Is there a complete gap above band 2 of a rectangular lattice with plane group p2mg?

An atom in the infinite continuum has H = −∇² + V with

V = −1.5 sin x sin y − 0.8 cos 2x cos y.

The coordinates are the phases bᵢ·r of the cell's reciprocal basis, so ∇² = ∂x² + 0.75∂y², with energies in units of ħ²b₁²/2m. Reciprocal vectors G = (h, j) have integer entries, and |G|² = h² + 0.75j². Bound Δ = min E₃(k) − max E₂(k), over the whole Brillouin zone of the primitive cell.

Bounds are rounded outwards (lower ones down, upper ones up), and squared distances are rounded up. Percentages and bounds on Δ come from the printed numbers, unless marked “before rounding” or “by slope”.

Term by term V ≥ −(1.5×1 + 0.8×1) = −2.3, and subdividing the cell proves V ≥ v = −1.71.

Symmetry and time reversal leave 1/4 of the zone, a quadrilateral with corners Γ = (0, 0), Y = (0, 1/2), X = (1/2, 0) and S = (1/2, 1/2), where |k|² ≤ 7/16. Plane waves up to a cutoff give upper bounds. On the rest H(k) ≥ d(G) = (|G| − |k|max)² − 1.71. If every d exceeds 0.9, subtracting Σ V|G⟩⟨G|V/(d − 0.9) over them (Schur) gives a lower matrix, whose levels below 0.9 are lower bounds at every k. Where a coarse search puts the edges, the two matrices give:

G² up to | waves | least d | E₂ at Γ | E₃ at S
3 | 11 | (√4 − 0.661)² − 1.71 ≈ 0.1 | ≤ 0.093, no lower bound | ≤ 0.637, no lower bound
6.75 | 23 | (√7 − 0.661)² − 1.71 ≈ 2.2 | [−0.036, 0.025] | [0.510, 0.570]
13 | 51 | (√15.75 − 0.661)² − 1.71 ≈ 9.2 | [0.01159, 0.01182] | [0.55562, 0.55611]
27 | 95 | (√27.75 − 0.661)² − 1.71 ≈ 19.5 | [0.011693, 0.011695] | [0.555794, 0.555796]

With 95 waves, the symmetry points and corners show that Δ ≤ 0.556 − 0.011 = 0.545:

k | levels for V = 0 | lower bands, roughly | E₂ | E₃
Γ | 0, 3/4 (×2) | −0.33 | [0.011, 0.012] | [0.601, 0.602]
Y | 3/16 (×2), 19/16 (×4) | −0.20 | [−0.194, −0.193] | [0.782, 0.783]
X | 1/4 (×2), 1 (×4) | −0.18 | [−0.176, −0.175] | [0.792, 0.793]
S | 7/16 (×4) | −0.16 | [−0.156, −0.155] | [0.555, 0.556]

In between, use that H(k) − |k|² is affine in k. Cut the domain into six cells and freeze the two lowest states of each centre. Their top Ritz value is at least E₂ and convex in k, so the corners prove E₂ ≤ 0.073:

corners | top Ritz value there
Γ, (0, 1/4), (1/4, 1/4) | 0.071, −0.041, −0.045
Γ, (1/4, 0), (1/4, 1/4) | 0.073, −0.019, −0.046
(0, 1/4), Y, (1/4, 1/4) | −0.052, −0.167, −0.033
(1/4, 0), X, (1/4, 1/4) | −0.031, −0.131, −0.028
(1/4, 1/4), Y, S | −0.060, −0.118, −0.061
(1/4, 1/4), X, S | −0.045, −0.099, −0.076

For E₃, cut the domain afresh, and in each cell add to the lower matrix a large multiple of the projector on the centre's two lowest states. That has rank two, so the least eigenvalue μ is still at most E₃. For any point c, μ − |k − c|² is concave in k, so its least value at the corners bounds the whole cell. With rounded entries this gives E₃ ≥ 0.501:

corners | μ there | c | squared distance to c | least difference
Γ, Y, (1/4, 1/4) | 0.513, 0.742, 0.590 | (0.04, 0.04) | 0.003, 0.161, 0.078 | 0.510
Γ, X, (1/4, 1/4) | 0.588, 0.751, 0.579 | (0.14, 0.14) | 0.035, 0.145, 0.022 | 0.553
(1/4, 1/4), Y, (1/4, 1/2) | 0.565, 0.776, 0.640 | (1/4, 1/4) | 0, 0.110, 0.047 | 0.565
(1/4, 1/4), (1/4, 1/2), S | 0.603, 0.632, 0.502 | (0.49, 0.49) | 0.101, 0.058, 0.001 | 0.501
(1/4, 1/4), X, (1/2, 1/4) | 0.558, 0.767, 0.626 | (1/4, 1/4) | 0, 0.110, 0.063 | 0.558
(1/4, 1/4), (1/2, 1/4), S | 0.603, 0.614, 0.506 | (0.49, 0.49) | 0.101, 0.044, 0.001 | 0.502

Conversely, E₂ ≥ 0.0116939 at Γ and E₃ ≤ 0.5554159 at about (0.486, 0.500), found by the bisection below, so Δ ≤ 0.5437220. The slack is the distance to that, as a share of its size. Now bisect the worst cell repeatedly, each half keeping its parent's bound if that is better. Here the corner values and distances aren't rounded. For comparison, the last column uses only that √(E + 1.71) has slope at most 1 in k, with at least as many cells.

cells | max E₂ ≤ | min E₃ ≥ | Δ ≥ | slack | time | Δ ≥, by slope
2 + 2 | 0.191 | 0.341 | 0.150 | 72% | 13 ms | −1.309
6 + 6 | 0.073 | 0.502 | 0.429 | 21% | 51 ms | −0.618
24 + 24 | 0.01185 | 0.55530 | 0.54345 | 0.050% | 0.2 s | 0.046
100 + 100 | 0.0116947 | 0.5554123 | 0.5437176 | 0.00081% | 0.96 s | 0.358

So 0.5437176 ≤ Δ ≤ 0.5437220, and the gap is complete. Before rounding, the cutoff's uncertainty in the two levels behind the upper bound makes up 87% of this interval. Discarding the cells whose bounds rule them out puts the maximum within 0.002 of Γ and the minimum within 0.005 of (0.486, 0.5), up to symmetry, so the gap is indirect.

The same proof at other depths gives:

V scaled by | max E₂ | min E₃ | Δ
0.25 | [0.642, 0.644] | [0.514, 0.516] | [−0.130, −0.126]
0.5 | [0.452, 0.453] | [0.560, 0.561] | [0.107, 0.109]
0.75 | [0.238, 0.239] | [0.573, 0.574] | [0.334, 0.336]
1 | [0.0116939, 0.0116947] | [0.5554123, 0.5554159] | [0.5437176, 0.5437220]

The gap opens between 0.25 and 0.5 times this depth.